Extending a lower bound as orbitals are added: 6 electrons in 5 orbitals of the molecule [NH2][GeH3]

The molecule GeH₅N (SMILES [NH2][GeH3]). Bond lengths in Å: N–Ge 1.81; N–H4 1.01. We keep 6 electrons in 5 localized RHF/def2-SVP orbitals, and freeze the other 38. Filled in the mean field: 1 = σ(N–H4), 2 = σ(N–Ge), 3 = sp(N). Empty: 4 = σ*(N–H4), 5 = σ*(N–Ge).

Let a_p and b_p remove an up and a down electron from orbital p, and E_pq = a_p†a_q + b_p†b_q. Then H = Σ h_pq E_pq + ½ Σ (pq|rs) (E_pq E_rs − δ_qr E_ps) is defined by these rounded integrals, with h_pq = h_qp and (pq|rs) = (qp|rs) = (rs|pq). Any others are set to zero. That can drop small repulsion integrals, apart from their mean field, which we add to h. With that and the rounding, this H is only a model of the active space. Energies are in millihartree.
h11 = −3475, h22 = −3338, h33 = −3114, h44 = −2418, h55 = −1917, h12 = −219, h13 = −97, h14 = −498, h15 = −10, h23 = −121, h24 = −10, h25 = −581, h34 = −11, h35 = −1
(11|11) = 759, (11|22) = 473, (11|33) = 523, (11|44) = 676, (11|55) = 348, (22|22) = 689, (22|33) = 528, (22|44) = 453, (22|55) = 474, (33|33) = 657, (33|44) = 497, (33|55) = 385, (44|44) = 665, (44|55) = 336, (55|55) = 402
(12|12) = 25, (13|13) = 39, (14|14) = 165, (15|15) = 12, (23|23) = 50, (24|24) = 24, (25|25) = 104, (34|34) = 26, (35|35) = 17, (45|45) = 13
(11|12) = 30, (11|13) = 13, (11|14) = 48, (11|23) = −13, (11|24) = 28, (11|25) = 116, (11|34) = 23, (11|35) = −14, (11|45) = −3, (22|12) = 25, (22|13) = −13, (22|14) = 118, (22|15) = 16, (22|23) = 14, (22|24) = −7, (22|25) = 122, (22|34) = −21, (22|35) = 14, (22|45) = −9, (33|12) = 9, (33|13) = 32, (33|14) = 129, (33|15) = −6, (33|23) = 41, (33|24) = −13, (33|25) = 129, (33|34) = 7, (33|35) = 5, (33|45) = −20, (44|12) = 17, (44|13) = 8, (44|14) = 15, (44|15) = −4, (44|23) = −3, (44|24) = 19, (44|25) = 114, (44|34) = 18, (44|35) = −8, (44|45) = −8, (55|12) = 12, (55|13) = −5, (55|14) = 77, (55|15) = 11, (55|23) = 8, (55|24) = −6, (55|25) = 49, (55|34) = −11, (55|35) = 11, (55|45) = −9
(12|13) = −6, (12|14) = 11, (12|15) = 13, (12|23) = −7, (12|24) = 20, (12|25) = 10, (12|45) = 13, (13|14) = 11, (13|15) = −6, (13|23) = 13, (13|34) = 24, (13|45) = −3, (14|15) = 3, (14|23) = 5, (14|24) = −9, (14|25) = 54, (14|34) = −6, (14|35) = −2, (14|45) = −8, (15|24) = 11, (15|34) = −3, (15|45) = 10, (23|24) = −11, (23|25) = 9, (23|34) = 2, (23|35) = 17, (23|45) = −5, (24|25) = −2, (24|34) = 5, (24|35) = −3, (24|45) = 15, (25|34) = −5, (25|45) = −6, (34|35) = −2

We have numbered the empty orbitals roughly in order of falling occupation, from a preliminary diagonalization of the whole active space. We begin with orbitals 1 to 4, dropping every term of H that has another, and then bring back orbital 5. H, E₀, the operators and the sums over orbitals always refer to the orbitals kept so far.

E₀ is the lowest energy of this finite-basis H for 6 electrons with total spin 0. ⟨H⟩ is linear in the moments γ_pq = ⟨E_pq⟩ and Γ(pq|rs) = ⟨E_pq E_rs⟩ − δ_qr γ_ps, the spin-free one- and two-electron reduced density matrices (RDMs). As H is real, we can take the state to be real, with γ_pq = γ_qp and Γ(pq|rs) = Γ(rs|pq) = Γ(qp|sr). Minimizing ⟨H⟩ over all values of the moments that meet a chosen set of necessary conditions is a semidefinite program, and gives a lower bound (the variational 2-RDM method, or bootstrap).

Our operators are the excitations E_pq, the triplet excitations M_pq = √6 b_p†a_q, the singlet pairs S_pq = b_q a_p + b_p a_q, the triplet pairs T_pq = √6 a_q a_p, the hole pairs S† and T†, and c_p = √2 a_p and c†. The square roots only clear fractions. Averaging a state over all directions of its spin leaves γ and Γ unchanged, so we always do so, for trial states too. Then γ and Γ determine the averages of our operators' products. Normal ordering gives
⟨E_pq†E_rs⟩ = δ_pr γ_qs + Γ(qp|rs)
⟨M_pq†M_rs⟩ = 3δ_pr γ_qs − Γ(qp|rs) − 2Γ(qs|rp)

The N-representability conditions that we impose are:
- Sum rules, two for the number of electrons and one for the total spin: Σ γ_pp = 6, Σ_r Γ(pq|rr) = 5γ_pq and Σ_r Γ(pr|rq) = −γ_pq.
- Box bounds: 0 ≤ γ_pp ≤ 2, 0 ≤ Γ(pp|qq) ≤ 4, and any other γ is within ±1 and Γ within ±2.
- ⟨A†A⟩ ≥ 0 for each single operator A above.
- The square O†O has ⟨O†O⟩ ≥ 0 for every real combination O of the operators in a chosen basis, so that their moment matrix ⟨A†B⟩ is positive semidefinite. It has a block for each type of operator, and the constant 1 counts as type E. Complete blocks give the P (S, T), Q (S†, T†) and G (E, M) conditions. With only two holes, as at the start, Q alone would already be exact.

This H is small enough to diagonalize, so we do that first. To make a trial state, we take the main kets of the exact lowest state, and optimize and round their amplitudes. This trial state, which we don't normalize, gives an upper bound. In its kets, pq creates the singlet pair a_p†b_q† + a_q†b_p†, and pp creates a_p†b_p†.
ψ = 100|11 22 33⟩ − 9|22 33 44⟩ − |11 22 44⟩ − |11 33 44⟩ − |12 33 44⟩
Its energy is U ≈ −11896.545, and its correlation energy, counted from its first ket, is 15.5. The orbitals hold 1.98, 2.00, 2.00 and 0.02 electrons. By the gap we mean U minus the lower bound, and by a gain or loss a rise or fall of the lower bound. We also solve with complete blocks beforehand, and use that bound and E₀ to judge our progress and decide when to stop.

We start with these operators in the basis:
Complete blocks: S, S†, T, T†
The bound is then −11896.819.

At each step we look for single operators or small groups that would rule out the current minimizer, and shortlist them, mainly by cheap estimates that use ψ. We try each candidate by solving again, and keep the one that raises the bound most per operator. Those that we show or work through are picked afterwards: the winner, and a sample that favours large gains and violations. Choices are made before rounding, and ties or very near ties are broken arbitrarily. Gains, losses and computed bounds follow from the rounded gaps, so a very small gain or loss shows as zero. Moments, matrix entries, weights and other diagnostics are each rounded from unrounded values, so they can disagree in the last digits, or show as zero when small. Numbers are computed in floating point unless they are called proved. Proved bounds are rounded outwards, and the windows between them come from the printed numbers, as do percentages. By the minimizer we mean the optimal moments, taken near their analytic centre if they aren't unique.

We add nothing here, and accept this gap against the 0.274 that complete blocks would leave. We try removing each operator in turn, and drop 17 that add little. We keep these, with a gap of 0.274:
Complete blocks: S†
Block T†: all but T14†

The sum-of-squares certificate for the conditions that we chose, rounded to rational numbers and verified in exact arithmetic, proves E₀ ≥ −11896.819.

With the trial state, we have proved −11896.819 ≤ E₀ ≤ −11896.544, a window of 0.275, or 1.8% of ψ's correlation energy. Our earlier diagonalization gave E₀ ≈ −11896.8189, so the lower bound is off by 0.0001 and the upper by 0.2749.

Now bring back orbital 5, σ*(N–Ge). That can lower E₀, so the last lower bound need not hold.

As before, we first diagonalize H, solve with complete blocks, and make a trial state:
ψ = 500|11 22 33⟩ − 44|22 33 44⟩ − 33|11 33 55⟩ − 9|14 25 33⟩ − 8|11 22 44⟩ − 6|11 22 55⟩ − 5|11 33 44⟩ − 5|12 33 44⟩ − 4|11 25 33⟩ + 4|12 33 45⟩ − 4|13 22 44⟩ + 4|33 44 55⟩ − 3|11 23 55⟩ − 3|12 33 55⟩ − 3|22 33 55⟩ − 2|11 23 45⟩ − |13 22 45⟩
Its energy is U ≈ −11907.991, and its correlation energy, counted from its first ket, is 27. The orbitals hold 1.98, 1.99, 2.00, 0.02 and 0.01 electrons.

With the basis that we have, the bound is −15427.

The dual solution is a certificate: it writes ⟨H⟩ as the bound plus nonnegative terms, such as weighted squares. A term's slack is its value in ψ, so the slacks add up to the gap and show where the bound, or ψ, falls short. In a tight certificate, an operator's square can therefore have a large weight only if the operator nearly annihilates ψ. A certificate's split into squares isn't unique, so squares that we quote in different places can come from different splits.

No operator in the basis acts on the new orbital yet. So for as long as box bounds account for over 30% of the gap, we try whole classes of operators that do, and keep the class that gains most per operator if it closes at least a fifth of the gap. The gap is 3519.
Slack in each block or other part of the certificate, leaving out any that rounds to zero: box bounds 3487, single operators 5, S† 26, T† 1.
Terms with most slack, taking at most one from each block: 160(2 − Γ(25|55)) has 320; 228(1 − γ12) has 227; 108(2 + Γ(14|52)) has 217.
The off-diagonal moments that lower the minimizer's energy most, relative to ψ, are γ25 = 1 (−0.01 in ψ; coefficient −1162 in ⟨H⟩, counting every term with this moment), γ14 = 1 (0.00 in ψ; coefficient −996 in ⟨H⟩) and Γ(25|33) = −2 (−0.03 in ψ; coefficient 258 in ⟨H⟩).
add | gain
E15, E25, E35, E45 | 593
E15, E25, E35, E45, E51, E52, E53, E54, E55 | 1428
E51, E52, E53, E54 | 34
M15, M25, M35, M45 | 604
M15, M25, M35, M45, M51, M52, M53, M54, M55 | 1437
M51, M52, M53, M54 | 205
S15, S25, S35, S45, S55 | 1042
S15†, S25†, S35†, S45†, S55† | 2552
T15, T25, T35, T45 | 102
T15†, T25†, T35†, T45† | 548
We keep S15†, S25†, S35†, S45† and S55†.

The gap is 967.
Off the diagonal, the energy is lowered most by Γ(25|33) = −1.98 (−0.03 in ψ; coefficient 258 in ⟨H⟩), Γ(14|52) = −1.98 (0.01 in ψ; coefficient 108 in ⟨H⟩), Γ(14|25) = −2 (−0.09 in ψ; coefficient 108 in ⟨H⟩) and Γ(11|24) = −2 (0.00 in ψ; coefficient 56 in ⟨H⟩).
add | gain
E15, E25, E35, E45 | 283
E15, E25, E35, E45, E51, E52, E53, E54, E55 | 361
E51, E52, E53, E54 | 188
M15, M25, M35, M45 | 285
M15, M25, M35, M45, M51, M52, M53, M54, M55 | 378
M51, M52, M53, M54 | 89
S15, S25, S35, S45, S55 | 23
T15, T25, T35, T45 | 286
T15†, T25†, T35†, T45† | 743
We keep T15†, T25†, T35† and T45†.

The gap is 223.8.
Slack by part: box bounds 96, single operators 2, S† 93, T† 33.
Terms with most slack: 44(2 − Γ(22|45)) has 88; the square of S24† + 0.66 S11† + 0.64 S45† − 0.62 S14† + … with weight 24 has 56.
Off the diagonal, the energy is lowered most by Γ(33|45) = 1.98 (0.00 in ψ; coefficient −40 in ⟨H⟩), Γ(14|25) = −0.59 (−0.09 in ψ; coefficient 108 in ⟨H⟩) and Γ(12|45) = −2 (0.00 in ψ; coefficient 26 in ⟨H⟩).
add | gain
E15, E25, E35, E45 | 17.6
E15, E25, E35, E45, E51, E52, E53, E54, E55 | 137.6
E51, E52, E53, E54 | 0.1
M15, M25, M35, M45 | 23.6
M15, M25, M35, M45, M51, M52, M53, M54, M55 | 164.7
M51, M52, M53, M54 | 0.3
S15, S25, S35, S45, S55 | 18.2
T15, T25, T35, T45 | 17.8
We keep M15, M25, M35, M45, M51, M52, M53, M54 and M55.

In tables, O combines the new operators, and perhaps some already in the basis, so that its square has a negative average at the minimizer.

Steps 1 to 4, showing only what we keep:
step | gap | add | O | ⟨O†O⟩ | in ψ | gain
1 | 59.1 | T14† | T14† + T25† | −8.0 | <0.01 | 16.2
2 | 42.9 | E14, E41, E52 | E14 + 0.2 E52 + 0.1 E41 | −0.13 | 0.050 | 23.0
3 | 19.94 | E25 | E14 + E25 + 0.2 E41 | −0.10 | 0.034 | 6.41
4 | 13.53 | M14 | M45 + 0.9 M14 | −0.50 | 0.069 | 2.45

If a square averages to −v at the minimizer, forcing it up to zero should raise the bound by about kv²/2, where k is its stiffness. A new operator often gains more than that, since it allows other squares too. One extra solve gives the stiffness of every square: 1/k = gᵀ(∇²Φ)⁻¹g, where g is the gradient of that average with respect to the independent moments, and Φ = −μ Σ log det is the interior-point solver's barrier, summed over the blocks and scalar inequalities, at the central path's point with μ = gap/200.

Step 5. The gap is 11.08. We try 43 candidates, and show 7.
Terms with most slack: the square of S25† + 0.34 S22† + 0.33 S33† − 0.33 S12† + … with weight 133 has 2.6; the square of M54 − 0.73 M45 + 0.27 M14 − 0.26 M55 + … with weight 23 has 2.1.
add | lowest eigenvector of the enlarged matrix | eigenvalue −v | eigenvector's square in ψ | k | kv²/2 | gain
E32 | 0.8 E14 − 0.4 E32 − 0.4 E25 + 0.07 E41 + … | −0.0010 | 0.00068 | 29000 | 0.01 | 0.06
E44 | 0.8 E14 − 0.4 E44 + 0.4 E25 + 0.1 E41 + … | −0.0091 | 0.0081 | 10000 | 0.41 | 1.55
M12 | 0.8 M45 + 0.5 M12 − 0.3 M15 − 0.2 M54 + … | −0.020 | 0.023 | 4800 | 1.0 | 1.16
M13 | 0.9 M45 − 0.3 M15 − 0.3 M54 − 0.2 M13 + … | −0.0032 | 0.035 | 4600 | 0.02 | 0.09
M24 | 0.7 M45 − 0.7 M24 + 0.03 M51 + … | −0.19 | 0.018 | 65 | 1.2 | 1.25
M34 | 0.7 M45 + 0.7 M34 + 0.07 M14 + 0.06 M55 + … | −0.089 | 0.017 | 15 | 0.06 | 0.13
S25, S44 | 0.7 S25 + 0.7 S44 | −0.12 | 0.019 | 150 | 1.1 | 1.03
We keep E44, which counts the electrons in σ*(N–H4). The new certificate has E44 in the square of E14 − 0.17 E44 + 0.1 E25 + 0.1 E41 + …, with weight 443.

Step 6. The gap is 9.53. We try 42 candidates, and show 7.
add | eigenvector | −v | in ψ | k | kv²/2 | gain
E22 | 0.9 E14 + 0.4 E25 − 0.1 E44 + 0.04 E22 + … | −0.0054 | 0.0067 | 9600 | 0.14 | 0.33
E24, E45 | 0.8 E24 + 0.6 E45 − 0.08 E14 − 0.03 E41 + … | −0.052 | 0.0054 | 690 | 0.93 | 1.24
M22 | 0.6 M22 + 0.6 M25 + 0.3 M55 − 0.2 M35 + … | −0.0061 | 0.0050 | 7100 | 0.13 | 0.32
M24 | 0.7 M45 − 0.7 M24 + 0.06 M54 − 0.04 M14 + … | −0.19 | 0.017 | 74 | 1.3 | 1.27
M34 | 0.7 M45 + 0.7 M34 + 0.07 M14 + 0.05 M55 + … | −0.071 | 0.016 | 15 | 0.04 | 0.10
M44 | 0.7 M44 + 0.4 M35 + 0.4 M55 − 0.3 M25 + … | −0.013 | 0.0041 | 1800 | 0.15 | 0.37
S25, S44 | 0.7 S25 + 0.7 S44 | −0.12 | 0.019 | 170 | 1.2 | 1.04
We keep M24, which moves an electron from σ*(N–H4) to σ(N–Ge) and flips its spin. Since M24 puts an electron into the nearly full σ(N–Ge), it nearly annihilates ψ, and its square averages to only 0.0056 there. The new certificate has M24 in the square of M54 + 0.84 M25 + 0.64 M45 − 0.45 M24 + …, with weight 16, and its cross terms with M24 supply 29 of the coefficient 30 of Γ(24|54) in ⟨H⟩.

Step 7. The gap is 8.26. We try 41 candidates.
Slack by part: single operators 0.1, E 1.1, M 3.1, S† 3.2, T† 0.8.
Terms with most slack: the square of M54 − 0.78 M45 − 0.3 M15 + 0.22 M14 + … with weight 20 has 1.8; the square of S22† + 0.75 S33† + 0.66 S11† − 0.66 S12† + … with weight 57 has 1.7.
As a check, we then solve for each operator not yet in block E, with these gains: the constant → 0.47; E11 → 0.49; E12 → 0.03; E13 → 0.06; E15 → 0.06; E21 → 0.02; E22 → 0.51; E23 → 0.05; E24 → 0.13; E31 → 0.08; E32 → 0.00; E33 → 0.48; E34 → 0.03; E35 → 0.06; E42 → 0.39; E43 → 0.24; E45 → 0.03; E51 → 0.01; E53 → 0.03; E54 → 0.20; E55 → 0.26.
And for each not yet in block M: M11 → 0.10; M12 → 0.49; M13 → 0.06; M21 → 0.42; M22 → 0.17; M23 → 0.01; M31 → 0.11; M32 → 0.03; M33 → 0.10; M34 → 0.01; M41 → 0.90; M42 → 0.28; M43 → 0.01; M44 → 0.66.
The best of these is also the best of our candidates. We keep M41, which moves an electron from σ(N–H4) to σ*(N–H4) and flips its spin. To see why M14 and M41 go together, note that M14|22 33 44⟩ = −M41|11 22 33⟩. These kets have amplitudes −44 and 500 in ψ, so they cancel in M14 − 0.088 M41. Its square averages to 0.0014 in ψ, against 0.048 for M14 alone. The new certificate has M41 in the square of M14 + 0.36 M54 + 0.25 M25 − 0.1 M41 + …, with weight 38, and its cross terms with M41 supply 4.0 of the coefficient 22 of Γ(15|24) in ⟨H⟩.

Step 8. The gap is 7.36. We try 39 candidates, and show 10.
add | eigenvector | −v | in ψ | k | kv²/2 | gain
E11, E22, E55 | 0.6 E55 − 0.5 E44 − 0.4 E11 + 0.4 E22 + … | −0.015 | 0.0035 | 9700 | 1.1 | 2.12
E24 | 0.8 E24 − 0.6 E14 − 0.2 E25 − 0.09 E41 + … | −0.0055 | 0.0019 | 10000 | 0.15 | 0.19
E24, E42 | 0.8 E24 − 0.6 E14 − 0.1 E25 − 0.08 E41 + … | −0.010 | 0.0038 | 7600 | 0.38 | 0.67
E33 | 0.7 E25 + 0.6 E14 − 0.1 E44 + 0.04 E33 + … | −0.0058 | 0.0061 | 12000 | 0.20 | 0.54
E34 | 0.8 E34 − 0.6 E25 − 0.3 E14 + 0.09 E44 + … | −0.0053 | 0.0035 | 3600 | 0.05 | 0.07
M11 | 0.6 M45 − 0.5 M11 + 0.4 M54 − 0.4 M24 + … | −0.0027 | 0.019 | 2100 | 0.01 | 0.03
M34 | 0.7 M45 + 0.7 M34 + 0.1 M54 + 0.09 M55 + … | −0.021 | 0.016 | 11 | <0.01 | 0.02
M42 | 0.6 M24 − 0.5 M14 − 0.4 M45 − 0.06 M42 + … | −0.021 | 0.018 | 2900 | 0.64 | 0.78
M43 | 0.9 M14 − 0.2 M55 + 0.2 M25 + 0.021 M43 + … | −0.0025 | 0.0057 | 15000 | 0.05 | 0.09
S11, S33, S44 | S44 + 0.1 S11 + 0.04 S33 | −0.024 | 0.0041 | 2600 | 0.75 | 0.84
We keep M42, which moves an electron from σ(N–Ge) to σ*(N–H4) and flips its spin.

Step 9. The gap is 6.58. We try 39 candidates, and show 9.
add | eigenvector | −v | in ψ | k | kv²/2 | gain
1 | 0.8 E25 + 0.6 E14 − 0.1 E44 + 0.06 + … | −0.0041 | 0.0046 | 18000 | 0.15 | 0.39
E11, E22, E55 | 0.6 E55 − 0.6 E44 − 0.4 E11 + 0.4 E22 + … | −0.016 | 0.0034 | 9900 | 1.3 | 1.93
E33 | 0.8 E25 + 0.6 E14 − 0.1 E44 + 0.03 E33 + … | −0.0043 | 0.0047 | 17000 | 0.16 | 0.39
E42 | E14 − 0.1 E44 + 0.09 E41 − 0.021 E42 + … | −0.00087 | 0.0013 | 310000 | 0.12 | 0.23
M21 | 0.8 M54 − 0.5 M24 + 0.4 M21 − 0.09 M45 + … | −0.0084 | 0.028 | 5100 | 0.18 | 0.23
M34 | 0.7 M45 + 0.7 M34 + 0.2 M54 − 0.08 M35 + … | −0.012 | 0.017 | 11 | <0.01 | 0.01
M44 | 0.7 M44 + 0.7 M55 − 0.2 M54 + 0.2 M25 + … | −0.0092 | 0.0066 | 3100 | 0.13 | 0.23
S11, S33, S44 | S44 + 0.09 S11 + 0.04 S33 | −0.025 | 0.0040 | 2700 | 0.84 | 1.05
S11, S44 | S44 + 0.09 S11 | −0.019 | 0.0028 | 2900 | 0.52 | 0.67
We keep E11, E22 and E55. The sum E22 + E55 counts the electrons in σ(N–Ge) and σ*(N–Ge) together, and that number fluctuates much less than its parts: its variance is 0.0015 in ψ, against 0.020 for E22 alone. The new certificate has E22 in the square of E44 − 0.99 E55 + 0.75 E11 − 0.75 E22 − 0.57 E14 − 0.03 E41 + …, with weight 40, and its cross terms with E22 supply 36 of the coefficient 236 of Γ(14|22) in ⟨H⟩.

Step 10. The gap is 4.65. We try 35 candidates, and show 7.
Slack by part: single operators 0.02, E 0.72, M 1.21, S† 1.93, T† 0.77.
Terms with most slack: the square of S33† + 0.69 S22† − 0.44 S13† + 0.44 S23† + … with weight 64 has 0.9; the square of M14 + 0.94 M25 + 0.75 M45 + 0.58 M35 + … with weight 18 has 0.5; the square of E14 + 0.35 E25 − 0.28 E44 + 0.2 E55 + … with weight 293 has 0.38.
(a) The minimizer has Γ(44|55) = 0.020 (0.002 in ψ) and Γ(45|54) = 0.0034 (0.0001 in ψ; coefficient 13 in ⟨H⟩). For A = M44 and B = M55,
⟨A†A⟩ = 3γ44 − 3Γ(44|44) = 0.015
⟨A†B⟩ = −Γ(44|55) − 2Γ(45|54) = −0.027, ⟨B†B⟩ = 3γ55 − 3Γ(55|55) = 0.017
So O = A + B has ⟨O†O⟩ = −0.022, against 0.0080 in ψ.
Adding M44 would give the enlarged matrix the lowest eigenvalue −0.014, whose eigenvector's square has stiffness 3200, which suggests a gain of 0.31. It gains 0.47.
(b) The minimizer has Γ(14|34) = 0.06 (0.02 in ψ; coefficient −12 in ⟨H⟩) and Γ(14|41) = −0.0012 (0.0006 in ψ; coefficient 165 in ⟨H⟩). For A = E14, B = E41, C = E52 and D = E43,
⟨A†A⟩ = γ44 + Γ(14|41) = 0.02037
⟨A†B⟩ = Γ(14|14) = −0.1782, ⟨B†B⟩ = γ11 + Γ(14|41) = 1.979
⟨A†C⟩ = Γ(14|25) = −0.0928, ⟨B†C⟩ = Γ(14|52) = 0.015, ⟨C†C⟩ = γ22 + Γ(25|52) = 1.98
⟨A†D⟩ = Γ(14|34) = 0.057, ⟨B†D⟩ = γ13 + Γ(14|43) = 0.00, ⟨C†D⟩ = Γ(25|43) = 0.00, ⟨D†D⟩ = γ33 + Γ(34|43) = 1.98
So O = A + 0.1B + 0.05C − 0.03D has ⟨O†O⟩ = −0.0013, against 0.0017 in ψ.
Adding E43 would give eigenvalue −0.0030 and stiffness 38000, so we expect 0.17. It gains 0.52.
Gains from other candidates: the constant → 0.24; E24 → 0.05; E34 and E43 → 0.69; E45 → 0.14; M34 → 0.07.
We keep E43, which moves an electron from sp(N) to σ*(N–H4).

With 32 operators added, the gap is 4.13. We stop here to keep the program small. We try removing each operator in turn, but drop none.

The sum-of-squares certificate for the conditions that we chose, rounded to rational numbers and verified in exact arithmetic, proves E₀ ≥ −11912.13. These are some of its main squares:
weight | operator | slack
466 | E14 + 0.12 E25 + 0.1 E41 − 0.09 E44 + … | 0.25
292 | E25 − 0.09 E55 + 0.07 E52 + 0.06 E11 + … | 0.12
118 | M14 − 0.1 M55 − 0.09 M41 − 0.06 M24 + … | 0.28
74 | M25 + 0.18 M45 + 0.17 M55 + 0.08 M15 + … | 0.20
38 | E44 − E55 + 0.79 E11 − 0.79 E22 + … | 0.26
Note that E14|22 33 44⟩ = E41|11 22 33⟩. These kets have amplitudes −44 and 500 in ψ, so they cancel in E14 + 0.088 E41. Its square averages to 0.0042 in ψ, against 0.020 for E14 alone.

With the trial state, we have proved −11912.13 ≤ E₀ ≤ −11907.99, a window of 4.14, or 15% of ψ's correlation energy. Our earlier diagonalization gave E₀ ≈ −11908.11, so the lower bound is off by 4.02 and the upper by 0.12.

Here is a summary, with the gaps that complete blocks would leave, alone and with the T1 and T2 conditions (⟨O†O + OO†⟩ ≥ 0 for every cubic O):
orbitals | operators kept | gap | with P, Q and G | with T1 and T2 too
4 | 15 | 0.274 | 0.274 | 0.274
5 | 47 | 4.13 | 0.909 | 0.122